N-representability conditions along a potential curve: starting from the π electrons of the anion C=CC(C)=[C-]C

We compare three geometries.
A. The anion C₆H₉⁻ (SMILES C=CC(C)=[C-]C, with its heavy atoms numbered from the left). Bond lengths in Å: C1–C2 1.34; C3–C5 1.36.
B. The anion C₆H₉⁻, with its C2–C3 bond stretched from 1.44 to 2.05 Å. Bond lengths in Å: C1–C2 1.34; C3–C5 1.36.
C. The anion C₆H₉⁻, with its C2–C3 bond stretched from 1.44 to 3.00 Å. Bond lengths in Å: C1–C2 1.34; C3–C5 1.36.

We keep 4 electrons in 4 localized RHF/6-31G orbitals, and freeze the other 42. Filled in the mean field: 1 = π(C3–C5), 2 = π(C1–C2). Empty: 3 = π*(C3–C5), 4 = π*(C1–C2).

H = Σ h_pq E_pq + ½ Σ (pq|rs)(E_pq E_rs − δ_qr E_ps), where E_pq = a_p†a_q + b_p†b_q, and a and b annihilate up and down electrons. Our bounds are for this finite model, defined by these rounded integrals, with h_pq = h_qp, (pq|rs) = (qp|rs) = (rs|pq) and all others zero. Repulsion integrals under 15 were replaced by their mean field. All energies are in millihartree. H leaves out the nuclear repulsion and the frozen electrons' energy, which change with the geometry, so only the gaps can be compared between geometries. Each integral is given at A/B/C.
h11 = −1046/−936/−906, h22 = −1063/−988/−856, h33 = −599/−555/−556, h44 = −785/−725/−571, h12 = −95/−25/−4, h13 = −110/−89/−37, h14 = 22/15/0, h23 = −6/0/0, h24 = 62/45/8, h34 = 36/−2/6
(11|11) = 434/449/456, (11|22) = 229/177/133, (11|33) = 416/441/451, (11|44) = 292/198/144, (22|22) = 441/445/445, (22|33) = 196/162/126, (22|44) = 427/451/448, (33|33) = 510/513/510, (33|44) = 241/180/136, (44|44) = 483/500/506
(13|13) = 107/124/132, (14|14) = 39/0/0, (24|24) = 116/133/130, (34|34) = 16/0/0
(11|13) = 42/40/37, (11|14) = 51/29/0, (11|23) = 19/0/0, (11|24) = −55/−33/−18, (11|34) = 39/17/0, (22|12) = 22/0/0, (22|13) = 34/24/0, (22|14) = −48/−22/0, (22|23) = −31/0/0, (22|24) = 32/22/29, (22|34) = −24/0/0, (33|12) = −19/0/0, (33|13) = −52/−41/−35, (33|14) = 52/27/0, (33|23) = 37/0/0, (33|24) = −38/−29/−17, (33|34) = 26/0/0, (44|12) = 35/0/0, (44|13) = 53/29/15, (44|14) = −49/−25/0, (44|23) = −20/0/0, (44|24) = −37/−27/−32
(12|14) = −15/0/0, (12|24) = −23/0/0, (13|23) = −18/0/0, (13|34) = 23/0/0, (14|34) = 20/0/0, (23|24) = −21/0/0, (24|34) = −16/0/0

We want one set of conditions that bounds the energy E of the lowest singlet well at all three geometries. Which are needed where? The variational 2-RDM (two-electron reduced density matrix) lower bound, or bootstrap, is a semidefinite program. Its unknowns are the one- and two-body moments (expectation values), and it minimizes ⟨H⟩ under conditions that the true state meets. The moments that it finds, the minimizer, need not be those of any state. They can be taken real, and averaged over spin rotations. We start with the sum rules ⟨N⟩ = 4, ⟨E_pq N⟩ = 4⟨E_pq⟩ and ⟨S²⟩ = 0, and with ⟨O†O⟩ ≥ 0 for every O that removes two electrons (the P condition), adds two (Q) or moves one (G). At each step we try further conditions, going on to larger ones, up to a limit, if none gains much. We shortlist them by their results, and from that list keep the cheapest that lowers the largest gap at least three quarters as much as the best.

For orbital 1, say, α1 = a1†a1, β1 = b1†b1, α1′ = 1 − α1, n1 = E11, m1 = 2 − n1, and d1 projects on double occupation. Numbers are computed in floating point unless they are called proved. Proved bounds are rounded outwards. Unproved energies and gains can be off by 1 in their last digit, as we round them so that they add up. Working uses the printed numbers, an expectation value given without working uses the unrounded moments, and a 0 may be a small number rounded.

The upper bounds come from trial states. Their main configurations are given as the number of electrons in each orbital, with their weights rounded down.
At A, the lowest singlet eigenvector is at −2465.621, with 2200 94.2%, 2002 2.5%, 0220 1.8%, 2011 0.44%, 1120 0.26%, 1210 0.19%.
At B, the lowest singlet eigenvector is at −2292.480, with 2200 93.5%, 2002 3.6%, 0220 2.5%, 1210 0.12%, 0022 0.09%, 2101 0.09%.
At C, the lowest singlet eigenvector is at −2139.859, with 2200 93.1%, 2002 3.4%, 0220 3.0%, 1210 0.14%, 2101 0.13%, 0022 0.11%.

Step 1. P, Q and G leave gaps of 1.443, 0.313 and 0.069.

We look at A. We show a few of the moments, rounded, in units of 10⁻⁴. We mostly pick ones that differ a lot from the trial state's, or that a test below depends on.
moment | meaning | trial state | minimizer
d4 | π*(C1–C2) doubly occupied | 269 | 287
m1m2 | holes in π(C3–C5) times holes in π(C1–C2) | 56 | 242
m1n4 | holes in π(C3–C5) times electrons in π*(C1–C2) | 63 | 244
n3n4 | electrons in π*(C3–C5) times electrons in π*(C1–C2) | 75 | 260
E41² | a pair from π(C3–C5) to π*(C1–C2) | −536 | −825
E42² | a pair from π(C1–C2) to π*(C1–C2) | −3171 | −3222
E12E43 | electrons from π(C1–C2) to π(C3–C5) and from π*(C3–C5) to π*(C1–C2) | −216 | −404
Against the trial state, the minimizer changes the terms of H that move no electrons by +2.90. Among the others, it saves most on moving a pair from π(C3–C5) to π*(C1–C2) (−1.13), then a pair from π(C1–C2) to π*(C1–C2) (−0.59), then an electron from π(C3–C5) to π*(C1–C2) (−0.57).
With K = n3 + n4 electrons excited, ⟨K(K − 1)⟩/⟨K⟩ would be 1 for double excitations alone. It is 1.00 in the trial state and 1.30 in the minimizer, whose excitations come in larger bunches.

To find the numbered tests, we scan thousands of simple inequalities at the minimizer, and pick a few that it breaks, favouring short ones with a large estimated gain.

Erdahl's T2 condition is ⟨O†O + OO†⟩ ≥ 0 for any sum O of products of a creator followed by two annihilators. The three-body terms cancel.
(1) This tests the amplitude for moving two electrons from π(C1–C2) to π*(C3–C5) and π*(C1–C2) with the T2 operators u = b4†a2a4, v = b3†a1a4 and w = b2†a3a4, writing (u,v) for ⟨u†v + vu†⟩.
(u,u) = ⟨α2α4β4′ + α2′α4′β4⟩ = ⟨α4 − α2′α4 + α2′β4 − α4β4⟩ = 322 − 310 + 307 − 287 = 32
(v,v) = ⟨α1β3′α4 + α1′β3α4′⟩ = ⟨α4 + α1′β3 − α1′α4 − β3α4⟩ = 322 + 226 − 62 − 79 = 407
(w,w) = ⟨β2′α3α4 + β2α3′α4′⟩ = ⟨1 − β2′ − α3 − α4 + β2′α3 + β2′α4 + α3α4⟩ = 10000 − 358 − 282 − 322 + 90 + 307 + 51 = 9486
(u,v) = ⟨−a1†b4†b3a2⟩ = 107
(u,w) = ⟨−a3†b4†b2a2⟩ = −499
(v,w) = ⟨−a3†b3†b2a1⟩ = −405
For O = 20u − 4v + w, (O,O) = 400(32) + 16(407) + 9486 − 160(107) + 40(−499) − 8(−405) = −5042, which is impossible. The trial state gives 3574. Mixing in 5042/8616 ≈ 59% of the trial state would repair it, so alone it can close at most that much of the gap.

We look at B.
moment | meaning | trial state | minimizer
m1m2 | holes in π(C3–C5) times holes in π(C1–C2) | 43 | 797
m1n4 | holes in π(C3–C5) times electrons in π*(C1–C2) | 44 | 802
n3n4 | electrons in π*(C3–C5) times electrons in π*(C1–C2) | 43 | 798
E41 | an electron from π(C3–C5) to π*(C1–C2) | 36 | 33
E41n4 | an electron from π(C3–C5) to π*(C1–C2), times electrons in π*(C1–C2) | −5 | 14
Against the trial state, the minimizer changes the terms of H that move no electrons by +0.40. Among the others, it saves most on moving an electron from π(C3–C5) to π*(C1–C2) (−0.41), then a pair from π(C3–C5) to π*(C3–C5) (−0.37), then a pair from π(C1–C2) to π*(C1–C2) (−0.13).
⟨K(K − 1)⟩/⟨K⟩ is 2.19, against 1.05 in the trial state.

(2) This tests the amplitude for moving an electron from π(C3–C5) to π*(C1–C2) with the T2 operators u = b1†a2a4 and v = b4†a2a4.
(u,u) = ⟨β1′α2α4 + β1α2′α4′⟩ = ⟨α2′ − β1′α2′ + β1′α4 − α2′α4⟩ = 382 − 199 + 200 − 381 = 2
(v,v) = ⟨α2α4β4′ + α2′α4′β4⟩ = ⟨α4 − α2′α4 + α2′β4 − α4β4⟩ = 383 − 381 + 376 − 377 = 1
(u,v) = ⟨b4†b1α2′ − b4†b1α4⟩ = −8 − 7 = −15
For O = u + v, (O,O) = 2 + 1 + 2(−15) = −27, which is impossible. The trial state gives 1.2.

T1 is like T2, but for products of three annihilators. Braces limit O to some orbitals. Three sets in braces give the orbitals for each of O's three factors. Doublet or quartet limits O to that spin. We can ask that a few orbitals have a positive reduced density matrix, with only the electron numbers and spins that the other orbitals can complete. Its higher moments are new unknowns, shared with any other condition on those orbitals.
A condition's cost is its number of Lagrange multipliers: one for an equation or inequality, and r(r + 1)/2 for each spin block with r rows, which makes 424 for P, Q and G. Its gain is the rise in the bound when we add it and solve again.
To search for good orbitals for a type of condition, we estimate the gains of many choices at one geometry, solve with up to three of the most promising, and list the best at that geometry. Other candidates may just take the orbitals of a numbered test. In all we solve with 15 conditions, and list 8.
condition | cost | gain at A | gain at B | gain at C | largest gap
(1) alone | 1 | 0.155 | 0.000 | 0.000 | 1.288
(2) alone | 1 | 0.000 | 0.139 | 0.000 | 1.443
quartet T1 | 10 | 0.000 | 0.000 | 0.000 | 1.443
density matrix of {1,2} | 15 | 0.000 | 0.000 | 0.000 | 1.443
doublet T1 on {2}{1,2}{3,4} | 21 | 0.201 | 0.000 | 0.000 | 1.242
(1) for every choice of orbitals | 24 | 0.155 | 0.000 | 0.000 | 1.288
T2 on {1,2} | 39 | 0.000 | 0.000 | 0.000 | 1.443
quartet T2 on {2,3,4} | 45 | 0.382 | 0.063 | 0.000 | 1.061
We keep quartet T2 on {2,3,4}, and the gaps become 1.061, 0.250 and 0.069.

Step 2. The largest gap is at A.
moment | meaning | trial state | minimizer
m1m2 | holes in π(C3–C5) times holes in π(C1–C2) | 56 | 202
m1n4 | holes in π(C3–C5) times electrons in π*(C1–C2) | 63 | 212
n3n4 | electrons in π*(C3–C5) times electrons in π*(C1–C2) | 75 | 221
E41 | an electron from π(C3–C5) to π*(C1–C2) | 183 | 180
E41n4 | an electron from π(C3–C5) to π*(C1–C2), times electrons in π*(C1–C2) | −17 | 3
⟨K(K − 1)⟩/⟨K⟩ is 1.23, against 1.00 in the trial state.

(3) This tests the amplitude for moving an electron from π(C3–C5) to π*(C1–C2) with the T2 operators u = b4†a3a4, v = b4†a1a3 and w = b3†a1a4.
(u,u) = ⟨α3α4β4′ + α3′α4′β4⟩ = ⟨β4 + α3α4 − α3β4 − α4β4⟩ = 319 + 41 − 70 − 279 = 11
(v,v) = ⟨α1α3β4′ + α1′α3′β4⟩ = ⟨α3 − α1′α3 + α1′β4 − α3β4⟩ = 280 − 232 + 50 − 70 = 28
(w,w) = ⟨α1β3′α4 + α1′β3α4′⟩ = ⟨α4 + α1′β3 − α1′α4 − β3α4⟩ = 319 + 224 − 56 − 70 = 417
(u,v) = ⟨−a4†a1α3 + a4†a1β4⟩ = −(−13) + 1 = 14
(u,w) = ⟨−a3†b3†b4a1⟩ = 40
(v,w) = ⟨−a4†b4†b3a3⟩ = −59
For O = 6u − 4v − w, (O,O) = 36(11) + 16(28) + 417 − 48(14) − 12(40) + 8(−59) = −363, which is impossible. The trial state gives 373. So alone it can close at most 363/736 ≈ 49% of the gap.

T2′ extends T2 by letting each of its two squares add its own single annihilators, on any of the same orbitals, to O.
We solve with 22 conditions, and list 8.
condition | cost | gain at A | gain at B | gain at C | largest gap
(3) alone | 1 | 0.060 | 0.001 | 0.000 | 1.001
quartet T2 on {1,2} | 3 | 0.000 | 0.000 | 0.000 | 1.061
density matrix of {1,2} | 15 | 0.000 | 0.000 | 0.000 | 1.061
doublet T1 on {2}{1,4}{1,2,4} | 21 | 0.138 | 0.125 | 0.000 | 0.923
T1 on {1,2,4} | 37 | 0.517 | 0.128 | 0.000 | 0.544
T2 on {1,2}†{2}{3,4} | 46 | 0.087 | 0.000 | 0.000 | 0.974
T2 on {1,2,3,4}†{3}{1,4} | 172 | 0.304 | 0.127 | 0.000 | 0.757
T2′ on {1,3,4}†{3}{1,4} | 192 | 0.104 | 0.137 | 0.000 | 0.957
We keep T1 on {1,2,4}, and the gaps become 0.544, 0.122 and 0.069.

Step 3. The largest gap is at A. The unit is now 10⁻⁵.
moment | meaning | trial state | minimizer
d4 | π*(C1–C2) doubly occupied | 2689 | 2773
m1m2 | holes in π(C3–C5) times holes in π(C1–C2) | 565 | 1252
n3n4 | electrons in π*(C3–C5) times electrons in π*(C1–C2) | 749 | 1416
E43 | an electron from π*(C3–C5) to π*(C1–C2) | −2180 | −2308
E31E34 | electrons from π(C3–C5) to π*(C3–C5) and from π*(C1–C2) to π*(C3–C5) | −714 | −1022

(4) This tests the amplitude for moving two electrons from π(C3–C5) and π*(C1–C2) to π*(C3–C5) with the T2 operators u = b4†a3a4, v = b3†a1a4 and w = b4†a2a3.
(u,u) = ⟨α3α4β4′ + α3′α4′β4⟩ = ⟨β4 + α3α4 − α3β4 − α4β4⟩ = 3122 + 222 − 486 − 2773 = 85
(v,v) = ⟨α1β3′α4 + α1′β3α4′⟩ = ⟨α4 + α1′β3 − α1′α4 − β3α4⟩ = 3122 + 2167 − 331 − 486 = 4472
(w,w) = ⟨α2α3β4′ + α2′α3′β4⟩ = ⟨α3 − α2′α3 + α2′β4 − α3β4⟩ = 2734 − 702 + 2970 − 486 = 4516
(u,v) = ⟨−a3†b3†b4a1⟩ = 511
(u,w) = ⟨−a4†a2α3 + a4†a2β4⟩ = −(−72) + 398 = 470
(v,w) = 0
For O = 10u − v − w, (O,O) = 100(85) + 4472 + 4516 − 20(511) − 20(470) + 2(0) = −2132, which is impossible. The trial state gives 1630.

We solve with 12 conditions, and list 6.
condition | cost | gain at A | gain at B | gain at C | largest gap
(4) for every choice of orbitals | 24 | 0.026 | 0.000 | 0.000 | 0.518
quartet T2 on {1,3,4} | 45 | 0.095 | 0.006 | 0.012 | 0.449
density matrix of {1,3,4} | 78 | 0.398 | 0.104 | 0.021 | 0.146
T2 on {1,2,3}†{1}{3,4} | 99 | 0.087 | 0.000 | 0.000 | 0.457
T2 on {3,4}†{1,3}{2,4} | 172 | 0.041 | 0.001 | 0.000 | 0.503
doublet T1 | 210 | 0.528 | 0.040 | 0.013 | 0.082
We keep the density matrix of {1,3,4}, and the gaps become 0.146, 0.018 and 0.048.

The non-parallelity error, the largest gap less the smallest, has gone from 1.374 to 0.128. For comparison, P, Q and G would leave 0.016, 0.082 and 0.056 with all of T1 at a cost of 220, or 0.000, 0.000 and 0.000 with all of T2′ at a cost of 2928.

For the conditions that we kept, the Lagrange multipliers write H as a constant plus terms with nonnegative expectation values (a sum-of-squares certificate, too long to print). Rounding them and the trial states, checking in exact arithmetic and rounding the result outwards proves −2465.767 ≤ E(A) ≤ −2465.620, −2292.499 ≤ E(B) ≤ −2292.480 and −2139.908 ≤ E(C) ≤ −2139.859.
Evaluating the certificate in the trial state shows where the remaining gap at A is, rounded so as to add up: 0.009 in P, 0.056 in Q, 0.054 in G, 0.012 in quartet T2 on {2,3,4}, 0.005 in T1 on {1,2,4} and 0.010 in the density matrix of {1,3,4}.